Which types of cubic operator raise the lower bound

Example 1: the molecule H₃OP (SMILES OP), in 6-31G

The molecule H₃OP (SMILES OP). Its nuclei are fixed at these points, in Å:
O 0.146 1.063 0
P −0.14 −0.558 0
H3 −0.655 1.59 0
H4 0.79 −0.865 1.005
H5 0.79 −0.865 −1.005
We keep 14 electrons in 22 localized RHF/6-31G orbitals, and freeze 12 core electrons. Filled in Hartree–Fock: 1 = sp(O), 2 = pz(O), 3 = σ(O–P), 4 = σ(O–H3), 5 = sp(P), 6 = σ(P–H4), 7 = σ(P–H5). Empty: 8 = σ*(O–P), 9 = σ*(O–H3), 10 = σ*(P–H4), 11 = σ*(P–H5). Outer (empty, and beyond the valence shells): 12–15 = s, px, py, pz on O; 16–19 = s, px, py, pz on P; 20 = s on H3; 21 = s on H4; 22 = s on H5.

H is the Hamiltonian in these orbitals, defined by its integrals rounded to doubles, and E₀ is its lowest singlet energy, in this finite basis and not the continuum. Energies are in millihartree, measured from the Hartree–Fock energy, rounded to −417.22004 hartree. Hartree–Fock means the solution that our iterations reach, which need not be the lowest. Bounds are proved, rounding errors included, and other numbers are only computed. The bounds are rounded outwards, and the windows between them come from the printed numbers, as do percentages. A solve can stop short of its optimum, usually by under 0.1 millihartree, so two solves of the same program can differ slightly.

A lower bound L comes from a semidefinite program that writes H − L as a sum of squares, plus terms that vanish at this electron number and spin. The P, Q and G conditions supply the squares O†O in which O is a sum of terms a_p a_q (P), of terms a†_p a†_q (Q), or of terms a†_p a_q and a constant (G). The T2′ condition supplies (C + u)†(C + u) + (C + v)(C + v)†, whose three-body parts cancel. Here C is a sum of cubic terms a†_p a_q a_r, and u and v are sums of single annihilators. We use the doublet part of T2′, in which C has spin ½ and is a sum of terms E_pq a_r, where E_pq = a†_p↑ a_q↑ + a†_p↓ a_q↓. The dual program minimizes the energy over one- and two-electron density matrices that give the vanishing terms a zero mean and no allowed square a negative one. No real state need have these relaxed density matrices. A square's mean is a quadratic form in its coefficients, so each condition says that this form's matrix has no negative eigenvalue. To write it, we normal-order the terms with respect to Hartree–Fock, and count distinct products of spin-orbital operators as orthonormal.

An upper bound comes from a trial state, for which we try two or more choices of orbitals and starting point, suggested by a rough solve with T2′, and keep the most promising. Apart from the bound, we compute the state's second-order perturbation correction, from a random sample of its terms if there are too many to sum.

A selected-CI trial state of about 500,000 determinants in localized orbitals gives E₀ ≤ −202.6, and second-order perturbation theory would lower its energy by 1.1. P, Q and G give E₀ ≥ −252.5, so the window between the bounds is 49.9 wide.

The whole T2′ matrix has rows for 22³ = 10648 index triples pqr. It gives E₀ ≥ −205.0, a window of 2.4. We now build it up by type, with u and v ranging over all orbitals. We sort the orbitals into classes: f = 1–7 (filled); e = 8–11 (empty valence); o = 12–22 (outer). A pattern such as o†fo stands for the terms a†_p a_q a_r with p in o, one of q and r in f and the other in o. Each round tries adding each of several patterns, and keeps the one that gains most per new triple. We stop after 11 rounds, or sooner if we have 94% of the whole matrix's gain or fewer than three candidates.

Before trying a change, we find the lowest and the fifth-lowest eigenvalue of the enlarged T2′ matrix at the present relaxed density matrices, in thousandths. A negative eigenvalue is a violation, and any above −0.05 is shown as 0.

We consider the patterns with a class for every index. A round's candidates are those that hold under 45% of all triples and would add something, counting as one any that would add the same triples. If that makes 20 or more, we cut them down to those that would add at least 10% to our triples, or at least 2% of all triples. If there are more than twelve candidates, we make a quick estimate of the lowest eigenvalue with each, and try the seven with the lowest ratio of that to (new triples)^0.6, and four others at random.

Round 1. We try 11 of the 18 candidates.
pattern | new triples | lowest eigenvalue | fifth
f†ff | 343 | −2.4 | −1.3
f†fe | 392 | −5.4 | −3.3
f†fo | 1078 | −1.8 | −0.9
f†ee | 112 | −1.3 | 0
e†ff | 196 | −7.4 | 0
e†fe | 224 | −3.7 | −1.9
e†fo | 616 | −0.2 | 0
e†oo | 484 | 0 | 0
o†ff | 539 | −0.9 | 0
o†ee | 176 | 0 | 0
o†eo | 968 | 0 | 0
Gains (here and below, from the unrounded bounds), largest first: e†ff 1.9, f†fe 1.0, e†fe 0.24, f†fo 0.19, o†ff 0.16, f†ff 0.09, f†ee 0.04, e†fo 0.00, e†oo 0.00, o†ee 0.00, o†eo 0.00.
We add e†ff, which makes 196 triples and gives E₀ ≥ −250.7, a window of 48.1.

Round 2, with e†ff. We try 11 of the 17 candidates.
pattern | new triples | lowest eigenvalue | fifth
f†ff | 343 | −3.5 | −1.8
f†fe | 392 | −8.3 | −5.0
f†eo | 616 | 0 | 0
e†fe | 224 | −2.9 | −1.8
e†fo | 616 | −1.3 | −0.2
e†ee | 64 | −4.0 | −0.1
o†ff | 539 | −10.4 | −4.3
o†fe | 616 | −1.6 | −0.3
o†fo | 1694 | −1.7 | −0.9
o†ee | 176 | −1.6 | −0.4
o†eo | 968 | −4.2 | −0.8
Gains, largest first: o†ff 13.7, f†fe 4.6, o†eo 2.4, f†ff 1.1, o†fo 0.94, o†ee 0.77, e†ee 0.72, e†fe 0.49, o†fe 0.49, e†fo 0.34, f†eo 0.02.
We add o†ff, which makes 735 triples and gives E₀ ≥ −237.0, a window of 34.4.

Round 3, with e†ff and o†ff. We try 11 of the 16 candidates.
pattern | new triples | lowest eigenvalue | fifth
f†ff | 343 | −5.3 | −2.4
f†fe | 392 | −7.9 | −4.6
f†fo | 1078 | −2.7 | −1.8
f†ee | 112 | −0.4 | 0
f†oo | 847 | −0.1 | 0
e†fe | 224 | −3.6 | −1.9
e†ee | 64 | −4.2 | −0.4
o†fe | 616 | −3.0 | −1.4
o†fo | 1694 | −2.1 | −1.2
o†ee | 176 | −1.3 | −0.7
o†eo | 968 | −2.9 | −1.1
Gains, largest first: f†fe 5.1, f†ff 4.0, f†fo 3.4, o†fe 2.5, e†fe 1.9, o†fo 1.9, o†eo 1.7, e†ee 0.89, o†ee 0.44, f†ee 0.12, f†oo 0.06.
We add e†ee, which makes 799 triples and gives E₀ ≥ −236.1, a window of 33.5.

Round 4, with e†ff, o†ff and e†ee. We try 11 of the 15 candidates.
pattern | new triples | lowest eigenvalue | fifth
f†ff | 343 | −4.3 | −2.3
f†fe | 392 | −6.8 | −5.3
f†fo | 1078 | −2.8 | −1.6
f†ee | 112 | −0.6 | 0
f†eo | 616 | −0.1 | 0
e†fe | 224 | −2.3 | −1.4
e†eo | 352 | −1.5 | −0.3
e†oo | 484 | −0.2 | −0.1
o†fe | 616 | −2.9 | −1.5
o†ee | 176 | −0.7 | −0.4
o†eo | 968 | −4.9 | −1.2
Gains, largest first: f†fe 4.7, f†ff 4.0, f†fo 3.8, o†fe 2.7, o†eo 2.2, e†fe 1.7, e†eo 1.3, e†oo 0.38, o†ee 0.23, f†eo 0.11, f†ee 0.10.
We add f†fe, which makes 1191 triples and gives E₀ ≥ −231.4, a window of 28.8.

Round 5, with e†ff, o†ff, e†ee and f†fe. We try 11 of the 14 candidates.
pattern | new triples | lowest eigenvalue | fifth
f†ff | 343 | −2.9 | −2.0
f†fo | 1078 | −2.2 | −1.5
f†ee | 112 | −2.0 | −0.1
f†oo | 847 | −0.7 | 0
e†fe | 224 | −2.4 | −1.1
e†fo | 616 | −1.3 | −0.7
o†fe | 616 | −2.1 | −1.4
o†fo | 1694 | −2.7 | −1.2
o†ee | 176 | −1.1 | −0.6
o†eo | 968 | −2.4 | −1.8
o†oo | 1331 | −2.1 | −1.0
Gains, largest first: f†fo 4.9, f†ff 3.4, o†eo 3.3, o†fe 2.7, o†fo 2.3, o†oo 2.0, e†fe 1.8, e†fo 1.3, o†ee 0.58, f†ee 0.25, f†oo 0.09.
We add f†ff, which makes 1534 triples and gives E₀ ≥ −228.1, a window of 25.5.

Round 6, with e†ff, o†ff, e†ee, f†fe and f†ff. We try 11 of the 13 candidates.
pattern | new triples | lowest eigenvalue | fifth
f†fo | 1078 | −2.1 | −1.2
f†ee | 112 | −2.1 | −0.3
f†eo | 616 | −2.6 | −0.3
f†oo | 847 | −1.9 | −0.1
e†fe | 224 | −2.1 | −1.1
e†fo | 616 | −2.6 | −1.0
o†fe | 616 | −2.5 | −1.6
o†fo | 1694 | −3.4 | −1.7
o†ee | 176 | −0.9 | −0.6
o†eo | 968 | −2.3 | −1.6
o†oo | 1331 | −1.9 | −0.9
Gains, largest first: f†fo 4.4, o†fe 3.8, o†fo 3.6, o†eo 3.2, e†fe 2.6, e†fo 1.9, o†oo 1.8, f†eo 0.88, o†ee 0.59, f†ee 0.55, f†oo 0.40.
We add e†fe, which makes 1758 triples and gives E₀ ≥ −225.5, a window of 22.9.

Round 7, with e†ff, o†ff, e†ee, f†fe, f†ff and e†fe.
pattern | new triples | lowest eigenvalue | fifth
f†fo | 1078 | −2.3 | −1.1
f†ee | 112 | −1.0 | −0.3
f†eo | 616 | −2.6 | −0.9
f†oo | 847 | −2.4 | −0.9
e†fo | 616 | −2.9 | −1.5
e†eo | 352 | −0.7 | −0.2
e†oo | 484 | −0.7 | −0.3
o†fe | 616 | −3.0 | −1.5
o†fo | 1694 | −3.7 | −2.0
o†ee | 176 | −0.8 | −0.5
o†eo | 968 | −2.1 | −1.5
o†oo | 1331 | −2.0 | −1.0
Gains, largest first: o†fo 5.8, f†fo 4.2, o†fe 3.5, e†fo 3.5, o†eo 3.1, o†oo 2.2, f†eo 1.8, f†oo 1.6, e†eo 0.67, f†ee 0.60, e†oo 0.56, o†ee 0.42.
We add o†fe, which makes 2374 triples and gives E₀ ≥ −222.0, a window of 19.4.

Round 8, with e†ff, o†ff, e†ee, f†fe, f†ff, e†fe and o†fe.
pattern | new triples | lowest eigenvalue | fifth
f†fo | 1078 | −2.3 | −1.0
f†ee | 112 | −1.1 | −0.4
f†eo | 616 | −2.3 | −0.9
f†oo | 847 | −2.5 | −1.0
e†fo | 616 | −2.7 | −1.4
e†eo | 352 | −0.5 | −0.2
e†oo | 484 | −0.5 | −0.1
o†fo | 1694 | −4.0 | −2.0
o†ee | 176 | −1.1 | −0.6
o†eo | 968 | −2.0 | −1.5
o†oo | 1331 | −1.4 | −0.8
Gains, largest first: o†fo 6.5, e†fo 4.0, f†fo 3.5, o†eo 2.7, f†eo 2.1, f†oo 2.1, o†oo 1.5, f†ee 0.82, e†eo 0.59, o†ee 0.54, e†oo 0.47.
We add f†ee, which makes 2486 triples and gives E₀ ≥ −221.2, a window of 18.6.

Round 9, with e†ff, o†ff, e†ee, f†fe, f†ff, e†fe, o†fe and f†ee.
pattern | new triples | lowest eigenvalue | fifth
f†fo | 1078 | −2.0 | −1.0
f†eo | 616 | −2.9 | −1.1
f†oo | 847 | −3.3 | −1.1
e†fo | 616 | −3.1 | −1.5
e†eo | 352 | −0.4 | −0.1
e†oo | 484 | −0.3 | −0.1
o†fo | 1694 | −4.7 | −2.2
o†ee | 176 | −1.1 | −0.5
o†eo | 968 | −2.0 | −1.3
o†oo | 1331 | −1.4 | −0.7
Gains, largest first: o†fo 7.8, e†fo 4.5, f†fo 3.3, f†eo 3.0, f†oo 2.6, o†eo 2.5, o†oo 1.5, o†ee 0.53, e†eo 0.52, e†oo 0.43.
We add e†fo, which makes 3102 triples and gives E₀ ≥ −216.7, a window of 14.1.

Round 10, with e†ff, o†ff, e†ee, f†fe, f†ff, e†fe, o†fe, f†ee and e†fo.
pattern | new triples | lowest eigenvalue | fifth
f†fo | 1078 | −1.2 | −0.6
f†eo | 616 | −1.5 | −0.7
f†oo | 847 | −1.8 | −0.6
e†eo | 352 | −0.3 | −0.1
e†oo | 484 | −0.2 | −0.1
o†fo | 1694 | −3.3 | −1.9
o†ee | 176 | −0.8 | −0.3
o†eo | 968 | −1.9 | −1.2
o†oo | 1331 | −0.9 | −0.5
Gains, largest first: o†fo 6.6, f†fo 2.7, f†oo 2.3, o†eo 2.0, f†eo 1.9, o†oo 1.2, e†eo 0.50, o†ee 0.37, e†oo 0.34.
We add o†fo, which makes 4796 triples and gives E₀ ≥ −210.1, a window of 7.5.

Round 11, with e†ff, o†ff, e†ee, f†fe, f†ff, e†fe, o†fe, f†ee, e†fo and o†fo.
pattern | new triples | lowest eigenvalue | fifth
f†fo | 1078 | −0.5 | −0.1
f†eo | 616 | −1.5 | −0.5
f†oo | 847 | −0.5 | −0.3
e†eo | 352 | −0.1 | 0
e†oo | 484 | −0.1 | 0
o†ee | 176 | −0.5 | −0.2
o†eo | 968 | −0.8 | −0.3
o†oo | 1331 | −0.6 | −0.3
Gains, largest first: f†eo 2.4, f†fo 1.3, f†oo 0.88, o†eo 0.75, o†oo 0.67, o†ee 0.28, e†eo 0.25, e†oo 0.19.
We add f†eo, which makes 5412 triples and gives E₀ ≥ −207.8, a window of 5.2.

So 51% of the triples gain 44.7 of the possible 47.5, or 94%.

Example 2: phosphine oxide with its O–P bond stretched to 3.75 Å, in 6-31G

The definitions and methods carry over from above, with every symbol now referring to this example.

Phosphine oxide (H₃OP, SMILES O=[PH3]), with its O–P bond stretched from 1.45 to 3.75 Å. Its nuclei are fixed at these points, in Å:
O 0 2.664 0
P 0 −1.086 0
H3 0.627 −1.678 1.086
H4 −1.254 −1.678 0
H5 0.627 −1.678 −1.086
We keep 14 electrons in 22 localized RHF/6-31G orbitals, and freeze 12 core electrons. Filled in Hartree–Fock: 1 = s(O), 2 = px(O), 3 = pz(O), 4 = sp(P), 5 = σ(P–H3), 6 = σ(P–H4), 7 = σ(P–H5). Empty: 8 = py(O), 9 = σ*(P–H3), 10 = σ*(P–H4), 11 = σ*(P–H5). Outer (empty, and beyond the valence shells): 12–15 = s, px, py, pz on O; 16–19 = s, px, py, pz on P; 20 = s on H3; 21 = s on H4; 22 = s on H5.

Energies are in millihartree, measured from the Hartree–Fock energy, rounded to −417.05129 hartree.

A selected-CI trial state of about 2 million determinants in localized orbitals gives E₀ ≤ −182.6, and second-order perturbation theory would lower its energy by 0.05. P, Q and G give E₀ ≥ −244.5, so the window between the bounds is 61.9 wide.

The whole T2′ matrix has rows for 22³ = 10648 index triples pqr. It gives E₀ ≥ −192.0, a window of 9.4. We now build it up by type, with u and v ranging over all orbitals. We sort the orbitals into classes: n = 1–4 (filled, on one atom); f = 5–7 (other filled); e = 8–11 (empty valence); o = 12–22 (outer). A pattern such as o†no stands for the terms a†_p a_q a_r with p in o, one of q and r in n and the other in o, and ∗ is any orbital. Each round tries adding each of several patterns, and keeps the one that gains most.

We consider the patterns with at most one ∗. If there are more than twelve candidates, we make a quick estimate of the lowest eigenvalue with each, and try the seven with the lowest estimates, and four others at random.

Round 1. We try 11 of the 66 candidates.
pattern | new triples | lowest eigenvalue | fifth
n†e∗ | 640 | −1.1 | −0.1
f†e∗ | 480 | −6.7 | −4.1
f†o∗ | 1089 | −2.1 | 0
e†n∗ | 640 | −6.1 | −0.4
e†fe | 96 | −6.5 | −4.1
e†f∗ | 492 | −7.0 | −5.3
e†e∗ | 640 | −9.1 | −6.6
∗†nf | 528 | −0.3 | 0
∗†ne | 704 | −6.8 | −1.3
∗†ff | 198 | −7.6 | 0
∗†fe | 528 | −9.3 | −6.3
Gains (here and below, from the unrounded bounds), largest first: e†e∗ 2.0, ∗†fe 1.8, e†f∗ 1.7, f†e∗ 1.4, e†fe 0.83, ∗†ff 0.79, ∗†ne 0.72, e†n∗ 0.46, f†o∗ 0.14, n†e∗ 0.01, ∗†nf 0.01.
We add e†e∗, which makes 640 triples and gives E₀ ≥ −242.6, a window of 60.0.

Round 2, with e†e∗. We try 11 of the 56 candidates.
pattern | new triples | lowest eigenvalue | fifth
n†ne | 128 | −2.6 | −1.2
n†e∗ | 640 | −8.1 | −5.6
f†f∗ | 369 | −7.2 | −5.9
f†e∗ | 480 | −11.7 | −5.2
e†nf | 96 | −2.7 | −0.8
e†n∗ | 512 | −8.9 | −1.8
e†f∗ | 396 | −11.4 | −2.6
o†eo | 968 | −2.0 | −0.9
∗†ff | 198 | −13.3 | −4.8
∗†ee | 288 | −8.2 | −5.8
∗†oo | 2662 | −2.4 | −1.5
Gains, largest first: f†e∗ 4.4, ∗†ff 3.5, e†f∗ 3.0, f†f∗ 2.8, ∗†ee 2.0, n†e∗ 1.4, ∗†oo 1.1, e†n∗ 0.76, o†eo 0.31, e†nf 0.25, n†ne 0.13.
We add f†e∗, which makes 1120 triples and gives E₀ ≥ −238.2, a window of 55.6.

Round 3, with e†e∗ and f†e∗. We try 11 of the 44 candidates.
pattern | new triples | lowest eigenvalue | fifth
n†e∗ | 640 | −7.7 | −5.1
n†o∗ | 1452 | −5.5 | −2.5
f†fo | 198 | −2.2 | −0.6
f†o∗ | 825 | −5.5 | −2.0
e†n∗ | 512 | −10.2 | −2.1
o†fe | 264 | −1.6 | −0.5
∗†nn | 352 | −6.8 | −2.5
∗†no | 1936 | −4.3 | −2.3
∗†fe | 360 | −1.9 | −0.8
∗†fo | 1452 | −6.4 | −2.2
∗†ee | 240 | −6.4 | −2.8
Gains, largest first: ∗†fo 5.9, ∗†no 3.8, n†o∗ 3.3, n†e∗ 3.2, f†o∗ 2.7, ∗†nn 2.5, ∗†ee 1.9, e†n∗ 1.8, ∗†fe 0.72, f†fo 0.56, o†fe 0.41.
We add ∗†fo, which makes 2572 triples and gives E₀ ≥ −232.3, a window of 49.7.

Round 4, with e†e∗, f†e∗ and ∗†fo. We try 11 of the 33 candidates.
pattern | new triples | lowest eigenvalue | fifth
n†no | 352 | −2.7 | −0.6
n†eo | 352 | −1.4 | −0.4
n†e∗ | 640 | −6.6 | −4.6
n†oo | 484 | −1.8 | −0.1
n†o∗ | 1188 | −5.8 | −1.3
e†n∗ | 512 | −9.7 | −2.0
o†e∗ | 1760 | −4.5 | −2.2
∗†nn | 352 | −5.8 | −2.5
∗†nf | 528 | −4.9 | −3.4
∗†ne | 480 | −3.1 | −1.2
∗†ee | 240 | −5.5 | −2.9
Gains, largest first: o†e∗ 6.1, n†e∗ 4.4, n†o∗ 3.1, ∗†nn 2.9, ∗†nf 2.9, ∗†ee 2.6, e†n∗ 2.0, ∗†ne 1.7, n†eo 1.0, n†no 0.93, n†oo 0.45.
We add o†e∗, which makes 4332 triples and gives E₀ ≥ −226.3, a window of 43.7.

Round 5, with e†e∗, f†e∗, ∗†fo and o†e∗. We try 11 of the 25 candidates.
pattern | new triples | lowest eigenvalue | fifth
n†n∗ | 640 | −6.4 | −3.4
n†eo | 352 | −1.2 | −0.6
n†e∗ | 640 | −5.2 | −3.5
n†o∗ | 1188 | −7.4 | −1.9
e†no | 352 | −0.7 | −0.3
e†n∗ | 512 | −9.1 | −1.6
e†o∗ | 836 | −0.8 | −0.4
o†n∗ | 1408 | −4.0 | −3.0
∗†nn | 352 | −6.0 | −4.3
∗†no | 1936 | −5.1 | −2.4
∗†oo | 2662 | −4.7 | −0.7
Gains, largest first: ∗†nn 16.5, o†n∗ 10.1, ∗†no 5.8, n†n∗ 5.1, n†o∗ 4.8, n†e∗ 4.3, ∗†oo 3.0, e†n∗ 2.9, n†eo 1.2, e†o∗ 0.64, e†no 0.42.
We add ∗†nn, which makes 4684 triples and gives E₀ ≥ −209.8, a window of 27.2.

Round 6, with e†e∗, f†e∗, ∗†fo, o†e∗ and ∗†nn. We try 11 of the 24 candidates.
pattern | new triples | lowest eigenvalue | fifth
n†n∗ | 576 | −3.6 | −1.7
n†f∗ | 228 | −1.5 | −0.6
n†e∗ | 640 | −3.4 | −1.9
f†n∗ | 336 | −1.9 | −0.6
e†no | 352 | −0.6 | −0.2
e†n∗ | 448 | −3.2 | −0.9
o†n∗ | 1232 | −2.6 | −1.1
o†o∗ | 2299 | −2.8 | −1.0
∗†nf | 528 | −3.7 | −1.8
∗†no | 1936 | −3.2 | −1.9
∗†oo | 2662 | −2.7 | −0.5
Gains, largest first: ∗†no 5.6, n†e∗ 4.6, n†n∗ 3.7, o†n∗ 3.7, o†o∗ 3.7, ∗†nf 3.3, ∗†oo 3.2, e†n∗ 2.2, n†f∗ 1.6, f†n∗ 0.77, e†no 0.71.
We add ∗†no, which makes 6620 triples and gives E₀ ≥ −204.2, a window of 21.6.

Round 7, with e†e∗, f†e∗, ∗†fo, o†e∗, ∗†nn and ∗†no. We try 11 of the 13 candidates.
pattern | new triples | lowest eigenvalue | fifth
n†n∗ | 224 | −1.9 | −0.8
n†f∗ | 228 | −0.9 | −0.4
n†eo | 352 | −1.0 | −0.4
n†e∗ | 640 | −2.7 | −2.1
n†oo | 484 | −0.4 | −0.2
n†o∗ | 836 | −1.1 | −0.7
f†oo | 363 | −0.4 | −0.2
o†nf | 264 | −0.5 | −0.2
o†f∗ | 363 | −0.6 | −0.4
∗†nf | 528 | −3.4 | −1.4
∗†oo | 2662 | −0.9 | −0.6
Gains, largest first: n†e∗ 5.6, ∗†nf 3.2, ∗†oo 2.6, n†o∗ 2.1, n†n∗ 2.0, n†f∗ 1.7, n†eo 1.4, o†f∗ 1.0, f†oo 0.72, n†oo 0.71, o†nf 0.48.
We add n†e∗, which makes 7260 triples and gives E₀ ≥ −198.6, a window of 16.0.

Round 8, with e†e∗, f†e∗, ∗†fo, o†e∗, ∗†nn, ∗†no and n†e∗. We try 11 of the 19 candidates.
pattern | new triples | lowest eigenvalue | fifth
n†nf | 96 | −0.7 | −0.1
n†ff | 36 | −0.1 | −0.1
n†f∗ | 132 | −0.7 | −0.1
f†ff | 27 | −1.2 | −0.4
f†f∗ | 99 | −1.3 | −0.6
e†nf | 96 | −0.7 | −0.4
e†f∗ | 132 | −1.2 | −0.6
o†ff | 99 | −0.3 | −0.2
∗†nf | 528 | −1.3 | −1.0
∗†ff | 198 | −1.7 | −0.9
∗†oo | 2662 | −1.0 | −0.5
Gains, largest first: ∗†oo 2.7, ∗†nf 2.4, ∗†ff 2.3, e†f∗ 1.5, f†f∗ 1.4, n†f∗ 1.2, f†ff 1.2, n†nf 0.99, e†nf 0.67, o†ff 0.28, n†ff 0.04.
We add ∗†oo, which makes 9922 triples and gives E₀ ≥ −195.9, a window of 13.3.

Round 9, with e†e∗, f†e∗, ∗†fo, o†e∗, ∗†nn, ∗†no, n†e∗ and ∗†oo. We try 11 of the 14 candidates.
pattern | new triples | lowest eigenvalue | fifth
n†nf | 96 | −0.6 | −0.1
n†ff | 36 | −0.1 | 0
f†nf | 72 | −0.6 | −0.1
f†ff | 27 | −1.2 | −0.3
f†f∗ | 99 | −1.4 | −0.6
e†nf | 96 | −0.8 | −0.3
e†ff | 36 | −0.6 | −0.1
e†f∗ | 132 | −1.2 | −0.6
o†ff | 99 | −0.2 | −0.1
∗†nf | 528 | −1.3 | −1.0
∗†ff | 198 | −1.5 | −0.7
Gains, largest first: ∗†nf 2.1, ∗†ff 1.9, f†f∗ 1.4, e†f∗ 1.3, f†ff 1.1, n†nf 0.95, e†nf 0.62, f†nf 0.45, e†ff 0.40, o†ff 0.26, n†ff 0.04.
We add ∗†nf, which makes 10450 triples and gives E₀ ≥ −193.8, a window of 11.2.

So 98% of the triples gain 50.7 of the possible 52.5, or 97%.

Example 3: formaldehyde oxide, in 6-31G

The definitions and methods carry over from above, with every symbol now referring to this example.

Formaldehyde oxide (CH₂O₂, SMILES C=[O+][O-], with its heavy atoms numbered from the left). Its nuclei are fixed at these points, in Å:
C 0.179 −1.065 0
O2 −0.433 0.028 0
O3 0.196 1.156 0
H4 1.261 −1.138 0
H5 −0.443 −1.946 0
We keep 18 electrons in 28 localized RHF/6-31G orbitals, and freeze 6 core electrons. Filled in Hartree–Fock: 1 = σ(C–O2), 2 = πz(C–O2), 3 = σ(C–H4), 4 = σ(C–H5), 5 = sp(O2), 6 = σ(O2–O3), 7 = s(O3), 8 = p(O3), 9 = pz(O3). Empty: 10 = σ*(C–O2), 11 = πz*(C–O2), 12 = σ*(C–H4), 13 = σ*(C–H5), 14 = σ*(O2–O3). Outer (empty, and beyond the valence shells): 15–18 = s, px, py, pz on C; 19–22 = s, px, py, pz on O2; 23–26 = s, px, py, pz on O3; 27 = s on H4; 28 = s on H5.

Energies are in millihartree, measured from the Hartree–Fock energy, rounded to −188.46007 hartree.

A selected-CI trial state of about 1 million determinants in localized orbitals gives E₀ ≤ −375.9, and second-order perturbation theory would lower its energy by 4.9. P, Q and G give E₀ ≥ −487.5, so the window between the bounds is 111.6 wide.

The whole T2′ matrix has rows for 28³ = 21952 index triples pqr. It gives E₀ ≥ −386.1, a window of 10.2. We now build it up by type, with u and v ranging over all orbitals. We sort the orbitals into classes: n = 5, 7–9 (filled, on one atom); f = 1–4, 6 (other filled); e = 10–14 (empty valence); o = 15–28 (outer). A pattern such as o†no stands for the terms a†_p a_q a_r with p in o, one of q and r in n and the other in o, and ∗ is any orbital. Each round tries adding each of several patterns, and keeps the one that gains most.

We consider the patterns with at most one ∗ and, since their lowest eigenvalues all look small beside the whole matrix's gain, also those with two ∗. If there are more than twelve candidates, we make a quick estimate of the lowest eigenvalue with each, and try the seven with the lowest estimates, and four others at random.

Round 1. We try 11 of the 72 candidates.
pattern | new triples | lowest eigenvalue | fifth
f†e∗ | 1275 | −10.1 | −5.4
e†fe | 250 | −3.5 | −1.3
o†ne | 560 | 0 | 0
∗†nn | 448 | −0.9 | −0.1
∗†eo | 3920 | −0.4 | −0.2
n†∗∗ | 3136 | −10.0 | −4.4
∗†n∗ | 5824 | −11.4 | −9.3
f†∗∗ | 3920 | −20.5 | −9.0
∗†f∗ | 7140 | −20.0 | −14.0
e†∗∗ | 3920 | −16.7 | −9.3
∗†e∗ | 7140 | −24.1 | −14.7
Gains (here and below, from the unrounded bounds), largest first: ∗†f∗ 40.4, ∗†e∗ 36.8, ∗†n∗ 23.7, f†∗∗ 14.5, e†∗∗ 13.6, n†∗∗ 5.3, f†e∗ 4.2, e†fe 0.43, ∗†nn 0.13, o†ne 0.00, ∗†eo 0.00.
We add ∗†f∗, which makes 7140 triples and gives E₀ ≥ −447.1, a window of 71.2.

Round 2, with ∗†f∗. We try 11 of the 36 candidates.
pattern | new triples | lowest eigenvalue | fifth
f†no | 560 | −1.4 | −0.4
f†n∗ | 840 | −3.9 | −1.9
f†o∗ | 2240 | −2.1 | −1.4
e†n∗ | 840 | −11.4 | −4.1
∗†nn | 448 | −12.8 | −3.9
∗†ne | 1120 | −9.8 | −4.6
∗†no | 3136 | −5.0 | −2.8
n†∗∗ | 2116 | −11.2 | −6.9
∗†n∗ | 4704 | −17.3 | −8.9
e†∗∗ | 2645 | −12.8 | −5.1
∗†e∗ | 5740 | −13.3 | −10.2
Gains, largest first: ∗†n∗ 44.2, ∗†e∗ 34.3, n†∗∗ 20.7, ∗†nn 20.5, e†∗∗ 15.2, ∗†ne 13.8, ∗†no 11.6, e†n∗ 11.5, f†n∗ 6.2, f†o∗ 4.9, f†no 1.5.
We add ∗†n∗, which makes 11844 triples and gives E₀ ≥ −402.9, a window of 27.0.

Round 3, with ∗†f∗ and ∗†n∗. We try 11 of the 23 candidates.
pattern | new triples | lowest eigenvalue | fifth
f†e∗ | 825 | −2.2 | −0.8
e†e∗ | 825 | −1.7 | −0.6
o†eo | 1960 | −1.6 | −0.7
o†e∗ | 2310 | −2.2 | −1.3
o†oo | 2744 | −0.6 | −0.3
∗†ee | 700 | −3.7 | −1.8
∗†eo | 3920 | −2.0 | −0.9
n†∗∗ | 1444 | −2.0 | −0.7
f†∗∗ | 1805 | −2.7 | −1.0
e†∗∗ | 1805 | −1.9 | −0.6
∗†e∗ | 4620 | −5.2 | −3.0
Gains, largest first: ∗†e∗ 14.3, ∗†ee 7.8, f†∗∗ 5.9, ∗†eo 5.1, f†e∗ 4.9, n†∗∗ 4.1, o†e∗ 3.5, e†∗∗ 2.4, o†eo 2.2, e†e∗ 2.0, o†oo 1.2.
We add ∗†e∗, which makes 16464 triples and gives E₀ ≥ −388.6, a window of 12.7.

So 75% of the triples gain 98.9 of the possible 101.4, or 98%.